Ising model on the edge-decorated honeycomb lattice: how to share the energy among clusters

The infinite edge-decorated honeycomb lattice has sites (2,0), (0,2) of type A and (3,0), (1,1), (0,3) of type B, repeated with periods (2,2) and (−2,4), with metric R² = x² + xy + y². Each site has a spin σ = ±1, and H = Σ J σᵢσⱼ − Σ h σᵢ, counting each pair once, with couplings labelled by symmetry class.

class | R² | example | pairs per site
1 | 1 | (2,0) to (1,1), A–B | 6/5
2 | 3 | (3,0) to (1,1), B–B | 6/5

Bound the ground-state energy per site, E₀, for (J₁, J₂, h) = (3, 1, 7), (6, 7, 9) and (4, 3, 10).

With spatial averages M = ⟨σ⟩ and C = ⟨σᵢσⱼ⟩, the energy per site is E = (6/5)J₁C₁ + (6/5)J₂C₂ − (2/5)hM_A − (3/5)hM_B. If a cluster's energy ε averages to E over its symmetry images, then E₀ ≥ min ε. Equal shares divide each coefficient by the number of such terms in the cluster. Optimized shares, from a linear program, move weight between terms that are congruent under the lattice's symmetries. Consistent marginals also allow differences of congruent products that are not in H, which average to zero too. Every bound is checked exactly on all states. The clusters need not be nested, and a site's letter also stands for its value.

sites | cluster | terms in M_A, M_B, C₁, C₂ | states up to symmetry
4 | a (2,−1), b (2,0), c (3,0), d (1,1) | 1, 3, 3, 3 | 8
5 | a (2,−1), b (2,0), c (3,0), d (1,1), e (0,2) | 2, 3, 4, 3 | 24
7 | a (2,−1), b (2,0), c (3,0), d (1,1), e (−1,2), f (0,2), g (0,3) | 2, 5, 6, 6 | 48
10 | a (3,−3), b (1,−2), c (2,−1), d (5,−1), e (2,0), f (3,0), g (1,1), k (4,1), l (−1,2), m (0,3) | 1, 9, 3, 12 | 208
12 | a (2,0), b (3,0), c (4,0), d (1,1), e (4,1), f (0,2), g (4,2), k (0,3), l (3,3), m (0,4), o (1,4), p (2,4) | 6, 6, 12, 6 | 414

The 4-site cluster can be checked by hand. The table below lists its states up to symmetry, with their sums of the terms in M_A, M_B, C₁, C₂, and their energies.
For (3, 1, 7), equal shares for (M_A, M_B, C₁, C₂) are (−14/5, −7/5, 6/5, 2/5), which gives ε₁ ≥ −19/5.
For (6, 7, 9), equal shares are (−18/5, −9/5, 12/5, 14/5), which gives ε₂ ≥ −7.
For (4, 3, 10), equal shares are (−4, −2, 8/5, 6/5), which gives ε₃ ≥ −28/5.

abcd | sums of its terms | 5ε₁ | 5ε₂ | 5ε₃
++++ | 1, 3, 3, 3 | −11 | 33 | −8
+++− | 1, 1, 1, −1 | −17 | −29 | −28
++−− | 1, −1, −1, −1 | −15 | −35 | −24
+−++ | −1, 3, −3, 3 | −19 | −3 | −16
+−+− | −1, 1, −1, −1 | −1 | −17 | −4
+−−− | −1, −1, 1, −1 | 25 | 25 | 32
−+−− | 1, −3, −3, 3 | −5 | 15 | 4
−−−− | −1, −3, 3, 3 | 59 | 123 | 92

For (3, 1, 7), take σ = −1 on type A and σ = +1 on type B. Its moments (M_A, M_B, C₁, C₂) are (−1, 1, −1, 1), so E₀ ≤ −19/5. The table gives a lowest state of each cluster under equal shares, and its lower bounds. Gaps, in brackets, are relative to the ordering energy (a uniformly random configuration’s energy minus this one’s), 19/5. Consistent marginals gain nothing over optimized shares on these clusters. An entry “same” repeats the bound to its left.

sites | lowest state | equal | optimized
4 | +−++ | −19/5 | same
5 | +−+++ | −24/5 (26%) | −19/5
7 | +++−+++ | −113/25 (19%) | −19/5
10 | ++−++−−+++ | −39/5 (105%) | −19/5
12 | +++−−+++++−+ | −4 (5.3%) | same

So E₀ = −19/5. On 5 sites equal shares pick +−+++, which, averaged over the cluster's symmetries, gives ⟨bd⟩ = −1 but ⟨de⟩ = 1, although these are congruent.

For (6, 7, 9), take σ = −1 only where x + y ≡ 1 mod 2 (5-site cell). Its moments are (1, −1/3, −1/3, −1/3), so E₀ ≤ −7. Gaps, in brackets, are relative to the ordering energy, 7. Consistent marginals gain nothing over optimized shares on these clusters.

sites | lowest state | equal | optimized
4 | ++−− | −7 | same
5 | +++−+ | −41/5 (17%) | −7
7 | ++−−++− | −193/25 (10%) | −7
10 | ++−++−−+++ | −63/5 (80%) | −7
12 | +++−−+++++−+ | −12 (71%) | same

So E₀ = −7. On 5 sites equal shares pick +++−+, which gives ⟨a⟩ = 1 but ⟨d⟩ = −1.

For (4, 3, 10), take σ = −1 only where x − y ≡ 0 mod 6 (5-site cell). Its moments are (1, 1/3, 1/3, −1/3), so E₀ ≤ −28/5. Gaps, in brackets, are relative to the ordering energy, 28/5. Consistent marginals gain nothing over optimized shares on these clusters.

sites | lowest state | equal | optimized
4 | +++− | −28/5 | same
5 | +++−+ | −36/5 (29%) | −28/5
7 | +++−+++ | −36/5 (29%) | −28/5
10 | ++−++−−+++ | −54/5 (93%) | −28/5
12 | +++−−+++++−+ | −38/5 (36%) | same

So E₀ = −28/5.

The linear programs for the two largest clusters took 0.08 s on 10 sites and 0.1 s on 12 sites.